Ground-state energy of soft matter on a line with the double-Gaussian potential exp(−0.15r²) − 0.5 exp(−0.3r²)

Identical classical particles lie on a line at mean density 1, with the pair energy v(r) = exp(−0.15r²) − 0.5 exp(−0.3r²). They may coincide. Bound e₀, the infimum of the energy per particle e over all periodic configurations, with any cell and any number of particles in it.

Bounds are rounded outwards (lower ones down, upper ones up). Unless stated otherwise, gaps come from the printed bounds.

Poisson summation gives, for any smooth and rapidly falling radial h,
e = [ĥ(0) − h(0)]/2 + ½ Σ n (v − h)(r) + ½ Σ m ĥ(k),
where n is the mean number of partners at distance r, m ≥ 0 is the Bragg intensity at |k| > 0 (1 for each reciprocal vector of a lattice), and transforms use exp(−2πik·x). The first term is Cohn and Kumar's bound if h ≤ v and ĥ ≥ 0. Numerically v̂(0) = 2.9584, and v̂ dips to −0.14 at k = 0.23, so h = v isn't allowed. The evenly spaced crystal has its first Bragg shell at 1.000, and putting that at the dip would take (1.000/0.23) = 4.3 particles per site.

The best trial crystal from a wider scan, and four of its rivals, with each pair on a site costing v(0) = 0.5. Both v and e use the unrounded r, and e covers all shells, with the tail bounded.
crystal | per site | first three r (n) on other sites | v(r) | e, at most
evenly spaced | 4 | 4 (8), 8 (8), 12 (8) | 0.0866, 6.77×10⁻⁵, 4.2×10⁻¹⁰ | 1.09669
evenly spaced | 5 | 5 (10), 10 (10), 15 (10) | 0.0232, 3.06×10⁻⁷, <10⁻¹² | 1.1163
evenly spaced | 3 | 3 (6), 6 (6), 9 (6) | 0.226, 0.00451, 5.29×10⁻⁶ | 1.191
evenly spaced | 2 | 2 (4), 4 (4), 6 (4) | 0.398, 0.0866, 0.00451 | 1.229
evenly spaced | 1 | 1 (2), 2 (2), 3 (2) | 0.490, 0.398, 0.226 | 1.230
Thick alternating slabs of two crystals do better: evenly spaced with 5 per site (volume 0.92 per particle, e ≤ 1.20482) and evenly spaced with 4 per site (volume 1.04 per particle, e ≤ 1.03734). The lever rule gives them 1/3 and 2/3 of the particles, so e₀ ≤ 1.09317.

A certificate of degree 3. With x = 0.05πr² and y = πk²/0.05, the transform takes x, x², x³ times e⁻ˣ to 0.5 − y, 0.75 − 3y + y², 1.875 − 11.25y + 7.5y² − y³ times 0.05^(−1/2) e⁻ʸ. So
h = (0.4999 + 0.1522x + 0.07583x² − 0.01953x³) e⁻ˣ has
ĥ = 0.05^(−1/2) (0.59625375 − 0.1599775y − 0.070645y² + 0.01953y³) e⁻ʸ.
Interval arithmetic proves h ≤ v and ĥ ≥ 0. It's nearly tight at r = 0 (v = 0.5000, h = 0.4999), r = 4.39 (v = 0.05399, h = 0.05396) and k = 0.23 (ĥ = 0.00019). With ĥ(0) = 2.6665 it gives e₀ ≥ 1.0833.

Higher degrees, verified in the same way, with the best of five widths. Gaps are relative to the correlation energy, 0.3860, by which the upper bound undercuts the 1.4792 of uncorrelated particles. The shells (uncertified) are the first with a weight over 0.001 in the relaxed optimum, the cheapest n, m ≥ 0 that obey Poisson's formula to that degree. No configuration need have them.
degree | x/πr² | r (n) | k (m) | lower bound | gap | seconds (for that width)
3 | 0.05 | 0 (3.38), 4.393 (8.86) | 0.229 (2.02) | 1.08373 | 2.4% | 0.03
7 | 0.05 | 0 (3.39), 4.387 (8.77), 8.775 (8.78) | 0.228 (2), 0.456 (2) | 1.08455 | 2.2% | 0.05
15 | 0.1 | 0 (3.39), 4.386 (8.77), 8.775 (8.77) | 0.228 (2), 0.456 (2) | 1.08455 | 2.2% | 0.1
Degrees 27 and 41 gave no better verified bound. So 1.08455 ≤ e₀ ≤ 1.09317.

The gap, from unrounded values, shell by shell in the best trial state (within a slab, m is multiplied by its density):
crystal, per site | shell | n or m | share of gap
evenly spaced, 5 | r = 0 | 4 | under 0.1%
evenly spaced, 5 | r = 4.6 | 10 | 4.4%
evenly spaced, 5 | k = 0.217 | 2.17 | 11.0%
evenly spaced, 5 | k = 0.435 | 2.17 | 0.9%
evenly spaced, 4 | r = 0 | 3 | under 0.1%
evenly spaced, 4 | r = 4.16 | 8 | 12.5%
evenly spaced, 4 | k = 0.24 | 1.92 | 18.3%
evenly spaced, 4 | k = 0.481 | 1.92 | 0.9%
The density difference between the slabs, which is intensity near k = 0, supplies 51.9%. Farther shells supply 0.1%.

The last h also proves e₀ ≥ 1.33455ρ − 0.25 at every density ρ. If no two particles are closer than r₀, h ≤ v is only needed beyond it, and degree 41 gives e ≥ 1.08572 for r₀ = 0.1, e ≥ 1.08936 for r₀ = 0.2 and e ≥ 1.1088 for r₀ = 0.3. So no configuration that keeps all particles 0.3 apart can reach e₀.

The relaxed optimum ignores that particles are indivisible. Its shells, unrounded, give the count X in a random interval of length 4.4 the variance 0.062, but an integer with that mean has at least 0.24. Averaging (X − 4)(X − 5) ≥ 0 gives Yamada's condition Σ n γ(r) ≥ 15.2, where γ is the overlap of two such windows, which ends at r = 4.4. So h + λγ ≤ v adds 7.6λ to the bound. With λ ≈ 0.0023 and a new h of degree 15, 1.08467 ≤ e₀ ≤ 1.09317, which closes 1.4% of the gap. The first shells move to r (n) = 0 (3.37), 4.345 (6.48), 4.459 (2.27), 8.749 (8.78).